H at 20 bohr from a hard wall, in an electric field of 0.0004, m = 2: bounding the mean square of z from both sides by a moment bootstrap

An electron moves at distance r from a nucleus of charge 1 fixed at the origin. An electric field of 0.0004 is parallel to z. A hard wall confines it to z ≥ −20. E is the lowest level with angular momentum 2 about the z axis. In atomic units
  H = −∇²/2 + V, with V = z/2500 − 1/r.
Take it as known from a trial state that E ≤ −0.0556434. The trial state's other means are not bounds, however. The task is to bound the mean square of z in the exact state, without a basis set.

The configurations are |z| ≤ r with z ≥ −20. The lowest state is unique and has no nodes beyond those that its symmetry forces, so it is χ times a function of r and z, where χ = (x + iy)². As ∇²χ = 0, ∇²(χf) = χΔf, where Δf = ∇²f + 2∇χ·∇f/χ. Then
  |∇r|² = 1, |∇z|² = 1, ∇r·∇z = z/r, Δr = 6/r, Δz = 0.
The quantity to bound is the mean of O = z². In the trial state, which comes from a large variational calculation, this mean is about 18.1 (computed).

Let ψ be the lowest state, ⟨X⟩ the mean of X with weight |ψ|², and g = ∇ ln(ψ/χ). For any function f, ⟨f(H − E)⟩ = 0, which after integrating by parts reads
  ⟨f|g|²/2 + f(V − E) − Δf/4⟩ = 0.
For any vector field Y, integrating by parts gives
  ⟨Y·g + div Y/2⟩ = 0,
where div includes the weight |χ|², so that div(h∇v) = ∇h·∇v + hΔv. Here Y and ∇f must stay bounded near the charges, have no jumps, and grow at most like a power, so that no boundary term is left. The bootstrap keeps a few of these identities, forgets that they come from a wave function, and allows any probability distribution of the configuration and of g that satisfies them. The bound is the most extreme mean of any allowed distribution. An identity that this distribution already satisfies can't improve it alone. One that it violates may not either, if other distributions tie with it. To prove a bound, add the identities with multipliers, so that f and Y become sums. Completing the square in g gives
  ⟨f(V − E) − Δf/4 + div Y/2 − |Y|²/(2f)⟩ ≤ 0, provided that f ≥ 0.
As f ≥ 0, this stays true with E raised to −0.0556434. Call the function in these brackets U. Then if O + U ≥ C everywhere, ⟨O⟩ ≥ C, and if O − U ≤ C everywhere, ⟨O⟩ ≤ C. “Proved” means that this was verified rigorously for all configurations by Bernstein subdivision. Proved bounds are rounded outwards. Limits are for ε → 0⁺, and a vanishing probability can still add to a mean that is large there. The distributions are rounded, so they meet even the kept identities only to within about 3% of their terms.

Each round scans a list of 27 simple identities (26 for the upper bound) for single additions, taking each f with its matching Y. It also looks for groups, by adding all the identities up to some degree and, if they gain, dropping the least useful in turn. It sets aside additions that gain too little, are numerically doubtful, or would bring more than 6 new identities or 14 in all. Of the rest it keeps the one with the largest estimate of ln(old gap/new gap)/(n + 1), even if another has a better bound. Here n is the number of identities added, and the gap is to the trial state's mean of O. Any other additions shown are picked afterwards, and only if their bounds are worse and don't nearly tie. The tests on the distributions also come afterwards, and play no part in the choice.

First the lower bound. Start with (1) and (2):
  (1) f = 1: ⟨|g|²⟩/2 + ⟨z⟩/2500 − ⟨1/r⟩ − E = 0.
  (2) Y = ∇r: ⟨∇r·g⟩ + 3⟨1/r⟩ = 0.
With f = 1200 and Y = 400∇r, ⟨O⟩ ≥ 0 is proved.
The allowed distribution with the smallest ⟨O⟩ is about this one (computed), which no wave function has:
  probability 1 at r = 1/ε, z = 0 (far away, at 90° to +z), with g = −0.333∇r
  probability 0.11ε at r = ε, z = 0 (at the origin, at 90° to +z), with g = −0.333∇r

Round 1. Some of the candidate identities, tested on this distribution with E = −0.0556434:
  (3) f = r: ⟨r|g|²⟩/2 − 3⟨1/r⟩/2 − 1 + ⟨rz⟩/2500 − E⟨r⟩ = 0.
    Here the left side tends to +∞.
  (4) f = z: ⟨z|g|²⟩/2 + ⟨z²⟩/2500 − ⟨z/r⟩ − E⟨z⟩ = 0.
    Here the left side is 0 + 0 + 0 + 0 ≈ 0.00.
  (5) Y = z∇r: ⟨z∇r·g⟩ + 7⟨z/r⟩/2 = 0.
    Here the left side is 0 + 0 ≈ 0.00.
  (6) Y = r∇r: ⟨r∇r·g⟩ + 7/2 = 0.
    Here the left side tends to −∞.
  (7) Y = z∇z: ⟨z∇z·g⟩ + 1/2 = 0.
    Here the left side is 0 + 0.500 ≈ 0.500.
  (8) Y = ∇z: ⟨∇z·g⟩ = 0.
    Here the left side is 0.00.
Adding identities to those kept so far would give (computed):
  (4) and (5): no gain (meaning under about 1% of what is left to gain)
  (3) and (6): no gain
  (3) and (7): ⟨O⟩ ≥ 5.9
  (8): no gain
Keep (3) and (7). Leaving one of them out would give, for example (computed):
  (3) alone: no gain
With f = 1420 + 4r and Y = 500∇r + 15z∇z, ⟨O⟩ ≥ 5.5 is proved.
The allowed distribution with the smallest ⟨O⟩ is about this one (computed), which no wave function has:
  probability 0.73 at r = 12.2, z = −0.5 (at 92° to +z), with g = −0.34∇r + 0.0051∇z
  probability 0.27 at r = 4.6, z = −4.6 (along −z), with g = −0.348∇r + 0.048∇z

Round 2. Some of the candidate identities, tested on this distribution with E = −0.0556434:
  (9) Y = r∇z: ⟨r∇z·g⟩ + ⟨z/r⟩/2 = 0.
    Here the left side is 0.661 − 0.150 ≈ 0.511.
  (10) f = rz: ⟨rz|g|²⟩/2 − 2⟨z/r⟩ − ⟨z⟩ + ⟨rz²⟩/2500 − E⟨rz⟩ = 0.
    Here the left side is −0.71 + 0.60 + 1.61 + 0.01 − 0.57 ≈ 0.94.
  (11) Y = rz∇r: ⟨rz∇r·g⟩ + 4⟨z⟩ = 0.
    Here the left side is 3.78 − 6.43 ≈ −2.65.
  (12) f = r²: ⟨r²|g|²⟩/2 − 7/2 − ⟨r⟩ + ⟨r²z⟩/2500 − E⟨r²⟩ = 0.
    Here the left side is 6.7 − 3.5 − 10.1 − 0.03 + 6.4 ≈ −0.5.
  (6) as above.
    Here the left side is −3.52 + 3.50 ≈ −0.02.
  (4) as above.
    Here the left side is −0.119 + 0.002 + 0.300 − 0.089 ≈ 0.094.
  (5) as above.
    Here the left side is 0.62 − 1.05 ≈ −0.43.
  (8) as above.
    Here the left side is 0.121.
  (13) Y = rz∇z: ⟨rz∇z·g⟩ + ⟨r⟩/2 + ⟨z²/r⟩/2 = 0.
    Here the left side is −2.35 + 5.07 + 0.63 ≈ 3.35.
Adding identities to those kept so far would give (computed):
  (6): no gain
  (4) and (5): ⟨O⟩ ≥ 6.7
  (8): ⟨O⟩ ≥ 7.2
  (5): ⟨O⟩ ≥ 6.6
  (9), (10), (11), (12) and (13): ⟨O⟩ ≥ 16.4
Keep (9), (10), (11), (12) and (13). Leaving one of them out would give, for example (computed):
  (9), (10), (11) and (12) alone: ⟨O⟩ ≥ 7.6
  (9), (10), (11) and (13) alone: ⟨O⟩ ≥ 7.7
With f = 34819 − 13.6r + 0.56r² + 10.4rz and Y = (11600 + 3rz)∇r + (51r + 4.8z + 3.05rz)∇z, ⟨O⟩ ≥ 16.3 is proved.

Round 3. Some of the candidate identities:
  (14) Y = z²∇z: ⟨z²∇z·g⟩ + ⟨z⟩ = 0.
  (15) Y = r²∇r: ⟨r²∇r·g⟩ + 4⟨r⟩ = 0.
  (16) Y = r²∇z: ⟨r²∇z·g⟩ + ⟨z⟩ = 0.
Adding identities to those kept so far would give (computed):
  (14): no gain
  (15): ⟨O⟩ ≥ 16.67
  (8): no gain
  (16): no gain
  (5): no gain
Keep (15). With f = 33627 − 19.8r + 3.34r² + 11.7rz and Y = (11200 + r² + 3.6rz)∇r + (50.5r + 4.4z + 3.1rz)∇z, ⟨O⟩ ≥ 16.59 is proved.

Round 4. Some of the candidate identities:
  (17) f = z²: ⟨z²|g|²⟩/2 − 1/2 − ⟨z²/r⟩ + ⟨z³⟩/2500 − E⟨z²⟩ = 0.
  (18) Y = z²∇r: ⟨z²∇r·g⟩ + 4⟨z²/r⟩ = 0.
Adding identities to those kept so far would give (computed):
  (8): no gain
  (17) and (18): ⟨O⟩ ≥ 16.75
  (4) and (5): ⟨O⟩ ≥ 16.85
  (16): ⟨O⟩ ≥ 16.77
  (4), (8) and (14): ⟨O⟩ ≥ 16.97
Keep (4), (8) and (14). Leaving one of them out would give, for example (computed):
  (4) and (8) alone: ⟨O⟩ ≥ 16.87
  (8) and (14) alone: ⟨O⟩ ≥ 16.68
With f = 39550 − 16.2r − 70z + 1.96r² + 15.2rz and Y = (13176 + 0.6r² + 4.8rz)∇r + (170 + 37.6r + 3.12z + 3.1rz − 0.05z²)∇z, ⟨O⟩ ≥ 16.93 is proved.

Now the upper bound. Start with (1) and (2).
No bound is found with these alone, so the search first adds (17) and (18).
With f = 268 + 60z² and Y = (90 + 14.6z²)∇r, ⟨O⟩ ≤ 30.3 is proved.
The allowed distribution with the largest ⟨O⟩ is about this one (computed), which no wave function has:
  probability 0.736 at r = 1/ε, z = 0 (far away, at 90° to +z), with g = −0.336∇r
  probability 0.19 at r = 1.9, z = −1.9 (along −z), with g = −0.294∇r
  probability 0.074 at r = 20, z = −20 (at the wall, along −z), with g = −0.244∇r

Round 1. Some of the candidate identities, tested on this distribution with E = −0.0556434:
  (7) as above.
    Here the left side is −0.467 + 0.500 ≈ 0.033.
  (5) as above.
    Here the left side is 0.467 − 0.924 ≈ −0.457.
  (8) as above.
    Here the left side is 0.0739.
  (14) as above.
    Here the left side is 7.42 − 1.84 ≈ 5.58.
Adding identities to those kept so far would give (computed):
  (7): no gain
  (5): no gain
  (8): no gain
  (14): ⟨O⟩ ≤ 28.2
Keep (14). With f = 590 + 54.3z² and Y = (200 + 13z²)∇r + 0.5z²∇z, ⟨O⟩ ≤ 28.7 is proved.
The allowed distribution with the largest ⟨O⟩ is about this one (computed), which no wave function has:
  probability 0.562 at r = 1/ε + 0.5, z = −0.5 (far away, at 90° to +z), with g = −0.337∇r − 0.00021∇z
  probability 0.38 at r = 3.7, z = −3.7 (along −z), with g = −0.283∇r − 0.0051∇z
  probability 0.041 at r = 1/ε + 20, z = −20 (far away, at the wall, at 90° to +z), with g = −0.242∇r − 0.009∇z
  probability 0.017 at r = 20, z = −20 (at the wall, along −z), with g = −0.242∇r − 0.009∇z

Round 2. Some of the candidate identities, tested on this distribution with E = −0.0556434:
  (8) as above.
    Here the left side is 0.109.
  (4) as above.
    Here the left side is −0.104 + 0.011 + 0.397 − 0.158 ≈ 0.146.
  (7) as above.
    Here the left side is −0.463 + 0.500 ≈ 0.037.
  (5) as above.
    Here the left side is 0.76 − 1.39 ≈ −0.63.
Adding identities to those kept so far would give (computed):
  (8): ⟨O⟩ ≤ 27.6
  (4), (7) and (8): ⟨O⟩ ≤ 23.2
  (4) and (5): ⟨O⟩ ≤ 26.4
Keep (4), (7) and (8). Leaving one of them out would give, for example (computed):
  (4) and (8) alone: ⟨O⟩ ≤ 25.8
  (7) and (8) alone: ⟨O⟩ ≤ 27.4
With f = 52888 − 200z + 8.9z² and Y = (17630 − 1.1z²)∇r + (598 − 40z + 0.6z²)∇z, ⟨O⟩ ≤ 23.5 is proved.

Round 3. Some of the candidate identities:
  (19) f = z³: ⟨z³|g|²⟩/2 − 3⟨z⟩/2 − ⟨z³/r⟩ + ⟨z⁴⟩/2500 − E⟨z³⟩ = 0.
  (20) Y = z³∇r: ⟨z³∇r·g⟩ + 9⟨z³/r⟩/2 = 0.
Adding identities to those kept so far would give (computed):
  (3) and (6): ⟨O⟩ ≤ 22.8
  (5): no gain
  (19) and (20): ⟨O⟩ ≤ 20.1
  (10) and (11): no gain
Keep (19) and (20). Leaving one of them out would give, for example (computed):
  (19) alone: no gain
With f = 14369.9 − 60z + 73.26z² + 0.3z³ and Y = (4790 + 21.1z² + 0.2z³)∇r + (180 + 33z + 1.89z²)∇z, ⟨O⟩ ≤ 20.13 is proved.
One more round was tried, but did not end in a better proved bound.

Together, 16.93 ≤ ⟨O⟩ ≤ 20.13.